Bounds on the spread of a 8a₁ hole in germylene

Germylene, GeH₂, lies in the yz plane, with z pointing from Ge along the bisector of its two equal bonds. It has Ge–H = 1.60 Å and ∠HGeH = 91°. Ĥ is the Coulomb Hamiltonian of 6 electrons (28 more are frozen) in 6 orbitals: 8a₁² 4b₂² 9a₁² of Hartree–Fock (RHF) in cc-pVDZ, and the 3 virtual combinations closest to the STO-3G space. Its rounded integrals define a finite-basis problem, not the continuum one. Energies are in eV, with totals counted from E(RHF) = −2076.444 Eh. The Fock levels are 8a₁ −18.32 (67% on Ge), 4b₂ −11.85 (62% on H), 9a₁ −9.17 (79% on Ge), 4b₁ 2.56 (100% on Ge), 5b₂ 9.45 (62% on Ge) and 10a₁ 12.13 (54% on Ge). Percentages are uncertified weights of orbitals on sets of like atoms and, below, of vectors in excitations i → a of the RHF determinant (only the largest are listed).

ψ is the lowest of 56 ¹A₁ states (in C₂v). An electron is suddenly removed from 8a₁. Bound the probability F(t) that the ion is left less than t above ψ, from k Lanczos steps on the normalized hole state. Their diagonal and off-diagonal elements a_k and b_k are fixed by its first 2k energy moments (ψ comes from an untimed, verified diagonalization). Bounds are rounded outwards. Widths are taken from the printed bounds; other table entries, intermediate steps and diagnostics use unrounded values.

The 8a₁ spin orbital has occupation 0.9889, and its hole spreads over 59 ²A₁ states with mean a₁ = 18.528, against Koopmans' 18.32. The variance, b₁² = 3.121², is 50% 4b₂ 9a₁ → 5b₂, 21% 4b₂² → 10a₁ and 13% 9a₁² → 10a₁. By Cantelli, F(15) ≤ 3.121²/(3.121² + 3.528²) ≈ 0.440 and F(27) ≥ 8.472²/(3.121² + 8.472²) ≈ 0.880.

With a₂ = 23.972 and b₂ = 5.692, the orthonormal polynomials at t = 21 are p₁ = 2.472/3.121 = 0.7921 and p₂ = (−2.972×0.7921 − 3.121)/5.692 = −0.9619. So a line at 21 can hold at most 1/(1 + 0.7921² + 0.9619²) ≈ 0.392. It does so when the Lanczos matrix is extended to 3×3 with the diagonal element 21 − 5.692×0.7921/(−0.9619) ≈ 25.7, which gives the rounded weights 0.5800 at 16.3, 0.3917 at 21 and 0.0282 at 30.9. By the Chebyshev–Markov–Stieltjes inequalities, its weight below t, without and with that line, encloses the true one: F(21) is in [0.579, 0.972]. No gap is needed.

The chain goes on with (a, b) = (37.5, 8.4), (35.4, 14.6), …, and 29 steps take 3 ms. The table bounds F(t), and its last row the most that any cell of a fine partition of the energy axis can hold:
t | k = 1 | k = 2 | k = 4 | k = 8 | k = 16 | k = 29
15 | [0, 0.440] | [0, 0.264] | [0, 0.056] | [0, 0.011] | [0, 0.001] | [0, 0.001]
17 | [0, 0.807] | [0, 0.806] | [0.036, 0.768] | [0.288, 0.732] | [0.709, 0.710] | [0.709, 0.710]
18 | [0, 0.973] | [0.054, 0.913] | [0.458, 0.792] | [0.656, 0.738] | [0.709, 0.710] | [0.709, 0.710]
19 | [0.022, 1] | [0.266, 0.940] | [0.603, 0.813] | [0.692, 0.749] | [0.709, 0.710] | [0.709, 0.710]
20 | [0.181, 1] | [0.455, 0.958] | [0.657, 0.843] | [0.703, 0.773] | [0.709, 0.715] | [0.709, 0.710]
21 | [0.385, 1] | [0.579, 0.972] | [0.685, 0.887] | [0.709, 0.827] | [0.757, 0.782] | [0.773, 0.774]
23 | [0.672, 1] | [0.722, 0.994] | [0.729, 0.990] | [0.762, 0.969] | [0.801, 0.952] | [0.892, 0.893]
27 | [0.880, 1] | [0.890, 1] | [0.947, 0.999] | [0.961, 0.999] | [0.971, 0.998] | [0.996, 0.997]
any one line | ≤ 1 | ≤ 0.89 | ≤ 0.76 | ≤ 0.73 | ≤ 0.71 | ≤ 0.71

Diagonalization (uncertified) finds the main lines 0.71 at 16.70 (68% 8a₁ hole), 0.064 at 20.49 (35% 9a₁² → 10a₁), 0.12 at 22.58 (42% 4b₂ 9a₁ → 5b₂) and 0.051 at 23.37 (39% 4b₂² 9a₁ → 4b₁²). By k = 29, at least 29% of the 8a₁ hole is provably outside its strongest line.

For each hole, the same bounds on F at a window's two ends bound the weight in it:
hole | occupation | a₁ | b₁ | k | heaviest Ritz line | window | weight in it
8a₁ | 0.989 | 18.53 | 3.12 | 29 | 0.709 at 16.70 | 15 to 19 | [0.709, 0.710]
4b₂ | 0.986 | 12.16 | 3.59 | 28 | 0.949 at 11.38 | 9 to 13 | [0.949, 0.950]
9a₁ | 0.980 | 9.50 | 3.12 | 29 | 0.977 at 9.03 | 7 to 11 | [0.976, 0.977]